Density-matrix conditions for a wheel with 7 spokes in the Hubbard model

The eight sites have one orbital each, and the 14 bonds are 1–2–…–8, 1–7, 1–8, 2–8, 3–8, 4–8, 5–8 and 6–8. The Hamiltonian is H = −t Σ hᵢⱼ + U Σ nᵢ↑nᵢ↓, where hᵢⱼ = Σσ (c†ᵢσ cⱼσ + h.c.) hops along a bond. Here t = 1 and U = 8, so energies are in units of t.

We bound E₀, the lowest energy of this finite lattice model with six electrons and any spin, by minimizing ⟨H⟩ under conditions that every two-electron density matrix obeys. The dual solutions are verified in interval arithmetic.

Bounds are rounded outwards (lower ones down, upper ones up). Gaps, gains and their percentages come from the printed numbers.

The one-electron levels are −3.828, −1.247 (twice), 0.445 (twice), 1.802 (twice) and 1.828, so six free electrons close a shell below a gap of 1.692. The best determinant found, which breaks spin symmetry with |n↑ − n↓| up to 0.83, gives E₀ ≤ −6.063 and a Lanczos vector of spin 0 over 3136 determinants gives E₀ ≤ −7.905, a correlation energy of 1.842.

Averaged over spin rotations and the 14 permutations of the sites that preserve H, the one- and two-electron density matrices have 109 distinct entries, which fix ⟨H⟩ and are tied by ⟨Σnᵢ⟩ = 6 and ⟨c†c(Σnᵢ − 6)⟩ = 0. Condition D asks for ⟨A†A⟩ ≥ 0 for every combination A of products cc, which gives blocks of 36 singlet and 28 triplet pairs. Alone, it lets all 15 electron pairs take the ground state of two electrons with the one-body terms divided by 5. That energy is at least −1.2958 for a singlet and −1.0151 for a triplet, so E₀ ≥ 15×(−1.2958) = −19.4370. This puts 5.38 electrons in one orbital.

Q does the same for c†c†, and G for c†c less a constant, with 64 charge and 64 spin operators. T1 and T2 ask for ⟨A†A + AA†⟩ ≥ 0 with A made of ccc or of c†cc, in which three-electron terms cancel; T2 has 512 spin-½ and 224 spin-3/2 operators. Symmetry splits the blocks further.

conditions | largest block | seconds | E₀ ≥ | gap/correlation energy
DQ | 21 | 0.07 | −10.431 | 137%
DG | 34 | 0.1 | −8.841 | 51%
DQG | 34 | 0.2 | −8.765 | 47%
DQG + T1 | 85 | 0.7 | −8.399 | 27%
DQG + T2 terms within a bond | 50 | 0.3 | −8.626 | 39%
DQG + T2 terms on any two sites | 92 | 0.4 | −8.485 | 31%
DQG + T1 + T2 | 260 | 7.0 | −8.143 | 13%

The optima found violate the missing conditions by these lowest eigenvalues, for A with a unit vector of coefficients over distinct products of spin orbitals.

optimum | Q (singlet, triplet) | G (charge, spin) | T1 (spin ½, 3/2) | T2 (spin ½, 3/2)
D | −1.8, −1.8 | −1.5, −11 | −1.9, −1.9 | −11, −11
DQ | imposed | −0.28, −0.38 | −0.11, −0.069 | −0.42, −0.39
DG | −0.052, ≥ 0 | imposed | −0.065, −0.011 | −0.089, −0.043
DQG | imposed | imposed | −0.051, −0.0091 | −0.078, −0.042
DQG + T1 | imposed | imposed | imposed | −0.026, −0.022

A most violated T2 operator at the DQG optimum has 0.3%, 71.8% and 27.9% of its weight on one, two and three sites. Of the 0.622 that T1 and T2 gain together, T1 alone brings 59% and T2 within bonds 22%. Taking one block out of DQG lowers its unrounded bound by 1.846 for D's singlets, 0.467 for G's spin block, 0.077 for Q's singlets, 0.064 for G's charge block and 0.034 for D's triplets, and by under 0.001 for Q's triplets. Some of the uncertified optimal moments compare with the symmetry-averaged trial state's as follows.

moment | DQ | DQG | all five | trial state
⟨n₁⟩ | 0.757 | 0.761 | 0.764 | 0.766
⟨n₈⟩ | 0.699 | 0.674 | 0.651 | 0.637
⟨n₁↑n₁↓⟩ | 0.008 | 0.017 | 0.025 | 0.031
⟨n₈↑n₈↓⟩ | 0.006 | 0.026 | 0.037 | 0.042
⟨h₁₂⟩ | 0.917 | 0.800 | 0.785 | 0.803
⟨h₁₈⟩ | 0.642 | 0.617 | 0.622 | 0.619
⟨S₁·S₂⟩ | −0.329 | −0.192 | −0.199 | −0.213
⟨S₁·S₈⟩ | −0.138 | −0.076 | −0.071 | −0.059
natural occupation 2 | 1.760 | 1.571 | 1.566 | 1.628
natural occupation 3 | 1.760 | 1.571 | 1.566 | 1.628
natural occupation 4 | 0.138 | 0.294 | 0.290 | 0.237
natural occupation 5 | 0.138 | 0.294 | 0.290 | 0.237

As U varies, the first three rungs give these lower bounds.

U | best determinant | trial spin | E₀ ≤ | DQ | DG | DQG | last gap/correlation energy
−4 | −17.456 | 0 | −18.799 | −61.831 | −19.141 | −19.128 | 24%
1 | −11.516 | 0 | −11.605 | −11.825 | −11.633 | −11.628 | 26%
2 | −10.389 | 0 | −10.733 | −11.352 | −10.839 | −10.820 | 25%
4 | −8.214 | 0 | −9.413 | −10.843 | −9.788 | −9.736 | 27%
8 | −6.063 | 0 | −7.905 | −10.431 | −8.841 | −8.765 | 47%
16 | −4.702 | 0 | −6.706 | −10.166 | −8.232 | −8.133 | 71%